Intermediate Hamiltonians for a power plus a logarithm

In the continuum in three dimensions, H = −∇² + V(r) (ħ = 1, mass ½), with V(r) = r² − 15 ln r. Bound the lowest level E with ℓ = 2 and with ℓ = 3, by splitting off a solvable harmonic Hamiltonian H₀ and projecting the rest on N functions. Errors, in brackets, are relative to the kinetic energy.

Bounds are rounded outwards (lower ones down, upper ones up). Errors come from the printed numbers.

Write H = H₀ + W with W > 0. By Cauchy–Schwarz, W ≥ Σ|i⟩(B⁻¹)ᵢⱼ⟨j| for any N functions, where Bᵢⱼ = ⟨i|1/W|j⟩. Bazley takes H₀'s lowest eigenstates, so the levels are bounded below by those of an N×N matrix, but capped at the first level of H₀ that is left out. Ritz's upper bound uses ⟨i|W|j⟩ in place of B⁻¹. Integrals and eigenvalues are enclosed in interval arithmetic, and errors are measured from the middle of a validated node count's interval. The tables give that matrix's lowest eigenvalue (the lower end of its enclosure), the cap, and the resulting bounds.

For ℓ = 2, −5.35023028 < E < −5.35023027, with a kinetic energy near 1.55, and the next level is between −2.332264 and −2.332263, with a kinetic energy near 3.20. The base potential 0.64r² − 15.28 leaves W = 15.28 + 0.36r² − 15 ln r. H₀'s levels begin −9.68, −6.48 and −3.28, and its first two reduced radial functions are r³e^(−2r²/5) and (1 − 8r²/35)r³e^(−2r²/5). In the first, ⟨1/W⟩ ≈ 0.2126332, whose inverse 4.70293 replaces ⟨W⟩ ≈ 6.90775. For N = 2, with normalized functions, B ≈ [[0.2126332, −0.2153548], [−0.2153548, 0.8808618]] and B⁻¹ ≈ [[6.25067, 1.52818], [1.52818, 1.50886]].
N | matrix's lowest | cap | lower | Ritz | lower, next level
1 | −4.977 | −6.48 | −6.48 (73%) | −2.77 (166%) | −6.48 (130%)
2 | −5.912 | −3.28 | −5.92 (37%) | −5.10 (16%) | −3.28 (30%)
3 | −5.37503 | −0.08 | −5.376 (1.7%) | −5.34946 (0.050%) | −3.14 (25%)
4 | −5.35699 | 3.12 | −5.3570 (0.44%) | −5.34956 (0.043%) | −2.44 (3.4%)
6 | −5.3502462 | 9.52 | −5.350247 (0.0011%) | −5.35023012 (0.000010%) | −2.3335 (0.039%)
The cap sets the lower bound on E at N = 1.

Lowering the base to 0.64r² − 20 makes W more nearly constant, but lowers the caps. In its lowest state, ⟨1/W⟩ ≈ 0.0938484, whose inverse 10.6555 replaces ⟨W⟩ ≈ 11.6277. For N = 2, with normalized functions, B ≈ [[0.09384845, −0.02772652], [−0.02772652, 0.1196232]] and B⁻¹ ≈ [[11.4388, 2.65130], [2.65130, 8.97411]].
N | matrix's lowest | cap | lower | Ritz | lower, next level
1 | −3.745 | −11.2 | −11.20 (377%) | −2.77 (166%) | −11.20 (277%)
2 | −5.2702 | −8 | −8.00 (171%) | −5.10 (16%) | −8.00 (177%)
3 | −5.350561 | −4.8 | −5.35057 (0.022%) | −5.34946 (0.050%) | −4.80 (77%)
4 | −5.350561 | −1.6 | −5.35057 (0.022%) | −5.34956 (0.043%) | −2.3335 (0.039%)
6 | −5.350230517 | 4.8 | −5.35023052 (0.000016%) | −5.35023012 (0.000010%) | −2.332363 (0.0031%)
The cap sets the lower bound on E at N = 1 and 2.
The lowered base gives the better lower bound on E at N = 3, 4 and 6.

For ℓ = 3, −4.60318528 < E < −4.60318527, with a kinetic energy near 2.22, and the next level is between −1.498561 and −1.498559, with a kinetic energy near 3.95. With the base 0.64r² − 15.28, H₀'s levels begin −8.08, −4.88 and −1.68, and its first two reduced radial functions are r⁴e^(−2r²/5) and (1 − 8r²/45)r⁴e^(−2r²/5). In the first, ⟨1/W⟩ ≈ 0.327745, whose inverse 3.05115 replaces ⟨W⟩ ≈ 5.21489. For N = 2, with normalized functions, B ≈ [[0.327745, −0.450667], [−0.450667, 1.82267]] and B⁻¹ ≈ [[4.62290, 1.14304], [1.14304, 0.831270]].
N | matrix's lowest | cap | lower | Ritz | lower, next level
1 | −5.029 | −4.88 | −5.03 (19%) | −2.86 (79%) | −4.88 (86%)
2 | −4.934 | −1.68 | −4.94 (15%) | −4.50 (4.6%) | −2.58 (27%)
3 | −4.6463 | 1.52 | −4.647 (2.0%) | −4.6017 (0.067%) | −1.88 (9.7%)
4 | −4.60471 | 4.72 | −4.6048 (0.073%) | −4.60297 (0.0097%) | −1.63 (3.3%)
6 | −4.6032004 | 11.12 | −4.603201 (0.00071%) | −4.60318512 (7.0×10⁻⁶%) | −1.49940 (0.021%)

Lowering the base to 0.64r² − 20 makes W more nearly constant, but lowers the caps. In its lowest state, ⟨1/W⟩ ≈ 0.108668897, whose inverse 9.20227 replaces ⟨W⟩ ≈ 9.93489. For N = 2, with normalized functions, B ≈ [[0.1086689, −0.02961639], [−0.02961639, 0.1317614]] and B⁻¹ ≈ [[9.80277, 2.20340], [2.20340, 8.08474]].
N | matrix's lowest | cap | lower | Ritz | lower, next level
1 | −3.598 | −9.6 | −9.60 (225%) | −2.86 (79%) | −9.60 (205%)
2 | −4.5809 | −6.4 | −6.40 (81%) | −4.50 (4.6%) | −6.40 (124%)
3 | −4.603629 | −3.2 | −4.60363 (0.020%) | −4.6017 (0.067%) | −3.20 (43%)
4 | −4.603309 | 0 | −4.60331 (0.0056%) | −4.60297 (0.0097%) | −1.5009 (0.059%)
6 | −4.603185478 | 6.4 | −4.60318548 (9.2×10⁻⁶%) | −4.60318512 (7.0×10⁻⁶%) | −1.498644 (0.0021%)
The cap sets the lower bound on E at N = 1 and 2.
The lowered base gives the better lower bound on E at N = 3, 4 and 6.